Certifying the spin gap of an acyclic C₁₂H₁₄ dianion in the Hubbard model

The neutral parent is C₁₂H₁₄, with the SMILES [CH2]C=CC(=CC=C)C(=C)C([CH2])=C. Its 12 carbons, numbered in that order, have one π orbital each, and the 11 bonds are 1–2–…–7, 8–9, 10–11, 4–8, 8–10 and 10–12. The Hamiltonian is H = −t Σ hᵢⱼ + U Σ nᵢ↑nᵢ↓, where hᵢⱼ = Σσ (c†ᵢσ cⱼσ + h.c.) hops along a bond. Here t = 1 and U = 6, so energies are in units of t.

For 14 π electrons in this finite lattice model, E(S) is the lowest energy with total spin S. Which spin lies lowest, and by how much?

Bounds are rounded outwards (lower ones down, upper ones up). Gaps and ratios come from the rounded numbers.

The Hückel levels are ±2.2143, ±1.6751, ±1.4142, ±1, ±0.5392 and 0 (twice), so 14 free electrons close a shell below a gap of 0.5392. The table has the first four of the six possible spins.

S | multiplets | free electrons | E(S) ≤ (Lanczos vector)
0 | 169,884 | −13.69 | 4.8936
1 | 283,140 | −13.15 | 4.9313
2 | 141,570 | −12.15 | 5.2280
3 | 30,030 | −10.19 | 5.9404

The trial states suggest Δ = E(1) − E(0) ≈ 0.0377, but a positive lower bound on Δ needs a lower bound on E(1) above 4.8936. We minimize ⟨H⟩ over moments for which ⟨A†B⟩ is a positive semidefinite matrix, and verify the dual solution in interval arithmetic. The sector enters as ⟨A†Z⟩ = 0 for Z = Σnᵢ − 14 and the total Sᶻ − S and S⁺, which annihilate a multiplet's top state. Moments are averaged over the four permutations of the atoms that preserve H. Rung 0 draws A and B from 1, cᵢσ, nᵢ, nᵢ↑nᵢ↓, cᵢ↑cᵢ↓ and the spins Sᵢ, and each later rung adds a family, all together with adjoints, spin-rotated images and i ↔ j.

rung | added | moments | seconds | E(0) ≥ | E(1) ≥ | Δ ≥ | Δ ≤
0 | – | 257 and 467 | 0.6 | −1.6858 | −1.1466 | −6.0402 | 6.6171
1 | nᵢ↓cᵢ↑ on the 12 atoms | 358 and 669 | 0.9 | 3.1025 | 3.2414 | −1.6522 | 1.8288
2 | Sᶻᵢcⱼ↑ + S⁻ᵢcⱼ↓ on the 11 bonds | 667 and 1310 | 3.4 | 4.1739 | 4.2726 | −0.6210 | 0.7574
3 | Sᶻᵢcₖ↑ + S⁻ᵢcₖ↓ on the 13 pairs i, k two bonds apart | 1224 and 2547 | 12 | 4.3529 | 4.4249 | −0.4687 | 0.5784
4 | three-site density matrices, ρ ⪰ 0 on the 13 connected triples | 1661 and 3577 | 38 | 4.5956 | 4.6846 | −0.2090 | 0.3357
5 | c†ᵢσ cⱼσ′ and cᵢσ cⱼσ′ on the 11 bonds | 1905 and 4229 | 54 | 4.5993 | 4.6876 | −0.2060 | 0.3320

No rung proves Δ > 0: the last leaves 0.2437 between the bounds on E(1), which is 6.5 times the expected gap. The differences of each rung's two lower bounds, 0.1389, 0.0987, 0.0720, 0.0890 and 0.0883 from rung 1 on, are only estimates. At rung 2, a rotation-invariant mixture with only ⟨S²⟩ ≥ 2 has 667 moments and gives E(1) ≥ 4.1739, a loss of 0.0987. Keeping Sᶻ = 1 but dropping the condition on S⁺ gives 4.2726, with no loss at these digits.

Some uncertified moments at rung 5, beside the symmetry-averaged trial states', are:

moment | S = 0, optimum | S = 0, trial | S = 1, optimum | S = 1, trial
⟨Sᶻ₁⟩ | 0.000 | 0.000 | 0.110 | 0.016
⟨Sᶻ₂⟩ | 0.000 | 0.000 | −0.008 | −0.007
⟨Sᶻ₃⟩ | 0.000 | 0.000 | 0.051 | 0.008
⟨Sᶻ₄⟩ | 0.000 | 0.000 | 0.028 | 0.007
⟨Sᶻ₈⟩ | 0.000 | 0.000 | −0.014 | −0.030
⟨Sᶻ₉⟩ | 0.000 | 0.000 | 0.218 | 0.342
⟨Sᶻ₁₀⟩ | 0.000 | 0.000 | −0.035 | −0.059
⟨Sᶻ₁₁⟩ | 0.000 | 0.000 | 0.248 | 0.353
⟨h₁₂⟩ | 0.996 | 1.022 | 0.963 | 1.054
⟨h₂₃⟩ | 0.885 | 0.807 | 0.904 | 0.844
⟨h₃₄⟩ | 0.928 | 0.930 | 0.908 | 0.918
⟨h₄₈⟩ | 0.728 | 0.603 | 0.752 | 0.719
⟨h₈₉⟩ | 0.959 | 1.051 | 0.899 | 0.852
⟨h₈,₁₀⟩ | 0.812 | 0.709 | 0.850 | 0.839
⟨h₁₀,₁₁⟩ | 0.877 | 0.915 | 0.825 | 0.774
electrons per orbital at −0.5392 | 1.719 | 1.633 | 1.725 | 1.702
electrons per orbital at 0.0000 | 1.473 | 1.616 | 1.327 | 1.356
electrons per orbital at 0.5392 | 0.747 | 0.595 | 0.936 | 0.964
electrons per orbital at 1.0000 | 0.505 | 0.492 | 0.570 | 0.565

For other values of U the first rungs give these lower bounds on Δ.

U | E(0) ≤ | E(1) ≤ | difference | rung 1 | rung 2 | rung 3
1 | −9.738 | −9.388 | 0.350 | 0.133 | 0.242 | 0.290
2 | −6.233 | −6.013 | 0.220 | −0.368 | −0.047 | 0.047
4 | −0.244 | −0.158 | 0.086 | −1.161 | −0.428 | −0.294
8 | 9.589 | 9.608 | 0.019 | −1.951 | −0.725 | −0.560
16 | 26.778 | 26.781 | 0.003 | −2.427 | −0.879 | −0.693